Cluster expansion of a lattice gas on the fcc lattice: how to share the energy among clusters

The infinite fcc lattice consists of the integer points (x, y, z) with x + y + z even, with metric R² = x² + y² + z². Each site has an occupation n = 0 or 1, and H = Σ V nᵢnⱼ + Σ W nᵢnⱼnₖ + Σ Y nᵢnⱼnₖnₗ − Σ μ nᵢ, counting each pair once, with couplings labelled by symmetry class. W acts on every image of the equilateral triangle (0,0,0), (1,1,0), (1,0,1) (8 per site). Y acts on every image of the regular tetrahedron (0,0,0), (1,1,0), (1,0,1), (0,1,1) (2 per site).

class | R² | example | pairs per site
1 | 2 | (0,0,0) to (1,1,0) | 6
2 | 4 | (0,0,0) to (2,0,0) | 3

Bound the ground-state energy per site, E₀, for (V₁, V₂, W, Y, μ) = (3, 1, 1, 1, 13), (3, 2, 1, 1, 33) and (4, 2, −1, −1, 10).

With spatial averages θ = ⟨n⟩, P = ⟨nᵢnⱼ⟩, T = ⟨nᵢnⱼnₖ⟩ and U = ⟨nᵢnⱼnₖnₗ⟩, the energy per site is E = 6V₁P₁ + 3V₂P₂ + 8WT + 2YU − μθ. If a cluster's energy ε averages to E over its symmetry images, then E₀ ≥ min ε. Equal shares divide each coefficient by the number of such terms in the cluster. Optimized shares, from a linear program, move weight between terms that are congruent under the lattice's symmetries. Consistent marginals also allow differences of congruent products that are not in H, which average to zero too. Every bound is checked exactly on all states. The clusters need not be nested, and a site's letter also stands for its value.

sites | cluster | terms in θ, P₁, P₂, T, U | states up to symmetry
6 | a (0,0,0), b (2,0,0), c (1,1,0), d (1,0,1), e (0,1,1), f (2,1,1) | 6, 11, 2, 8, 2 | 21
7 | a (1,0,−1), b (1,−1,0), c (0,0,0), d (2,0,0), e (1,1,0), f (1,0,1), g (0,1,1) | 7, 15, 3, 11, 1 | 40
10 | a (0,0,0), b (1,1,0), c (2,2,0), d (1,0,1), e (0,1,1), f (2,1,1), g (1,2,1), k (2,0,2), l (1,1,2), m (0,2,2) | 10, 24, 3, 20, 4 | 90
13 | a (1,0,−1), b (0,1,−1), c (2,1,−1), d (1,2,−1), e (0,0,0), f (2,0,0), g (1,1,0), k (0,2,0), l (2,2,0), m (1,0,1), o (0,1,1), p (2,1,1), r (1,2,1) | 13, 36, 12, 32, 8 | 288
14 | a (0,0,0), b (2,0,0), c (1,1,0), d (0,2,0), e (2,2,0), f (1,0,1), g (0,1,1), k (2,1,1), l (1,2,1), m (0,0,2), o (2,0,2), p (1,1,2), r (0,2,2), s (2,2,2) | 14, 36, 15, 32, 8 | 554

The 7-site cluster can be checked by hand. The table below lists its states up to symmetry, with their sums of the terms in θ, P₁, P₂, T, U, and their energies.
For (3, 1, 1, 1, 13), equal shares for (θ, P₁, P₂, T, U) are (−13/7, 6/5, 1, 8/11, 2), which gives ε₁ ≥ −153/35. Adding (6/7)g − (17/70)(c + e + f) − (3/70)(a + b + d) − (1/5)(cg + eg + fg) − (1/5)(ac + ae + bc + bf + de + df) + (3/5)(ab + ad + bd), which averages to 0, gives ε₁′ ≥ −3.
For (3, 2, 1, 1, 33), equal shares are (−33/7, 6/5, 2, 8/11, 2), which gives ε₂ ≥ −5594/385. Better shares, whose longer fractions are not listed, reach −23/2.
For (4, 2, −1, −1, 10), equal shares are (−10/7, 8/5, 2, −8/11, −2), which gives ε₃ ≥ −20/7. Adding (10/7)g − (5/21)(c + e + f) − (5/21)(a + b + d) − (4/15)(cg + eg + fg) + (1/15)(ce + cf + ef) + (1/15)(ac + ae + bc + bf + de + df) + (1/15)(ab + ad + bd), which averages to 0, gives ε₃′ ≥ −5/3.

abcdefg | sums of its terms | 385ε₁ | 110ε₁′ | 385ε₂ | 385ε₃ | 33ε₃′
0000000 | 0, 0, 0, 0, 0 | 0 | 0 | 0 | 0 | 0
0000001 | 1, 0, 0, 0, 0 | −715 | −110 | −1815 | −550 | 0
0000010 | 1, 0, 0, 0, 0 | −715 | −231 | −1815 | −550 | −55
0000011 | 2, 1, 0, 0, 0 | −968 | −231 | −3168 | −484 | −11
0000110 | 2, 1, 0, 0, 0 | −968 | −330 | −3168 | −484 | −55
0000111 | 3, 3, 0, 1, 0 | −479 | −140 | −3779 | −82 | 9
0001000 | 1, 0, 0, 0, 0 | −715 | −209 | −1815 | −550 | −55
0001001 | 2, 0, 0, 0, 0 | −1430 | −319 | −3630 | −1100 | −55
0001010 | 2, 1, 0, 0, 0 | −968 | −330 | −3168 | −484 | −55
0001011 | 3, 2, 0, 0, 0 | −1221 | −330 | −4521 | −418 | −11
0001110 | 3, 3, 0, 1, 0 | −479 | −239 | −3779 | −82 | −24
0001111 | 4, 5, 0, 2, 0 | 10 | −49 | −4390 | 320 | 40
0010110 | 3, 3, 0, 1, 0 | −479 | −217 | −3779 | −82 | −24
0010111 | 4, 6, 0, 4, 1 | 1802 | 463 | −2598 | −394 | −30
0011000 | 2, 0, 1, 0, 0 | −1045 | −330 | −2860 | −330 | −44
0011001 | 3, 1, 1, 0, 0 | −1298 | −330 | −4213 | −264 | 0
0011010 | 3, 2, 1, 0, 0 | −836 | −319 | −3751 | 352 | 11
0011011 | 4, 4, 1, 1, 0 | −347 | −129 | −4362 | 754 | 75
0011110 | 4, 5, 1, 2, 0 | 395 | −16 | −3620 | 1090 | 73
0011111 | 5, 8, 1, 5, 1 | 2676 | 664 | −2439 | 778 | 67
0101000 | 2, 1, 0, 0, 0 | −968 | −220 | −3168 | −484 | −55
0101001 | 3, 1, 0, 0, 0 | −1683 | −330 | −4983 | −1034 | −55
0101010 | 3, 3, 0, 1, 0 | −479 | −151 | −3779 | −82 | −24
0101011 | 4, 4, 0, 1, 0 | −732 | −151 | −5132 | −16 | 20
0101100 | 3, 2, 1, 0, 0 | −836 | −231 | −3751 | 352 | 11
0101101 | 4, 3, 1, 0, 0 | −1089 | −231 | −5104 | 418 | 55
0101110 | 4, 5, 1, 2, 0 | 395 | 50 | −3620 | 1090 | 73
0101111 | 5, 7, 1, 3, 0 | 884 | 240 | −4231 | 1492 | 137
0111100 | 4, 4, 2, 0, 0 | −242 | −110 | −3872 | 1804 | 132
0111101 | 5, 6, 2, 1, 0 | 247 | 80 | −4483 | 2206 | 196
0111110 | 5, 8, 2, 4, 0 | 2011 | 463 | −2719 | 2598 | 201
0111111 | 6, 11, 2, 7, 1 | 4292 | 1143 | −1538 | 2286 | 195
1101000 | 3, 3, 0, 1, 0 | −479 | 47 | −3779 | −82 | −24
1101001 | 4, 3, 0, 1, 0 | −1194 | −63 | −5594 | −632 | −24
1101010 | 4, 5, 1, 2, 0 | 395 | 226 | −3620 | 1090 | 73
1101011 | 5, 6, 1, 2, 0 | 142 | 226 | −4973 | 1156 | 117
1101110 | 5, 8, 2, 4, 0 | 2011 | 617 | −2719 | 2598 | 201
1101111 | 6, 10, 2, 5, 0 | 2500 | 807 | −3330 | 3000 | 265
1111110 | 6, 12, 3, 8, 0 | 4649 | 1300 | −796 | 4162 | 336
1111111 | 7, 15, 3, 11, 1 | 6930 | 1980 | 385 | 3850 | 330

For (3, 1, 1, 1, 13), take particles only where x − z ≡ 0 mod 3 (3-site cell, space group Immm). Its moments (θ, P₁, P₂, T, U) are (1/3, 1/18, 1/9, 0, 0), so E₀ ≤ −3. The table gives a lowest state of each cluster under equal shares, and its lower bounds. Gaps, in brackets, are relative to the ordering energy (a uniformly random configuration’s energy minus this one’s), −1/8 + 3 = 23/8. Consistent marginals gain nothing over optimized shares on these clusters.

sites | lowest state | equal | optimized
6 | 010010 | −13/3 (46%) | −13/4 (8.7%)
7 | 0101001 | −153/35 (48%) | −3
10 | 1010000101 | −26/5 (77%) | −3
13 | 0001110000001 | −7/2 (17%) | −31/10 (3.5%)
14 | 11011000011011 | −176/35 (71%) | −3

So E₀ = −3. On 6 sites equal shares pick 010010, which, averaged over the cluster's symmetries, gives ⟨c⟩ = 0 but ⟨a⟩ = 1/2, although these are congruent.

For (3, 2, 1, 1, 33), take particles only where 2x + z ≡ 0, 1 mod 4 (4-site cell, chalcopyrite-like order). Its moments are (1/2, 1/6, 1/3, 0, 0), so E₀ ≤ −23/2. Gaps, in brackets, are relative to the ordering energy, −75/8 + 23/2 = 17/8. Consistent marginals gain nothing over optimized shares on these clusters.

sites | lowest state | equal | optimized
6 | 010110 | −291/22 (81%) | −25/2 (47%)
7 | 1101001 | −5594/385 (143%) | −23/2
10 | 1010001111 | −313/20 (195%) | −23/2
13 | 0111110011101 | −347/26 (87%) | −59/5 (14%)
14 | 11011000011111 | −1009/70 (137%) | −23/2

So E₀ = −23/2. On 6 sites equal shares pick 010110, which gives ⟨ae⟩ = 0 but ⟨ac⟩ = 1/4.

For (4, 2, −1, −1, 10), take particles only where 3x + 5y − z ≡ 0 mod 12 (6-site cell, space group C2/m). Its moments are (1/6, 0, 0, 0, 0), so E₀ ≤ −5/3. Gaps, in brackets, are relative to the ordering energy, 11/8 + 5/3 = 73/24. Consistent marginals gain nothing over optimized shares on these clusters.

sites | lowest state | equal | optimized
6 | 010010 | −10/3 (55%) | −5/2 (27%)
7 | 0001001 | −20/7 (39%) | −5/3
10 | 1010000101 | −4 (77%) | −5/3
13 | 0001010000100 | −30/13 (21%) | −2 (11%)
14 | 01010000010001 | −20/7 (39%) | −5/3

So E₀ = −5/3.

The linear programs for the two largest clusters took 0.1 s on 13 sites and 0.2 s on 14 sites.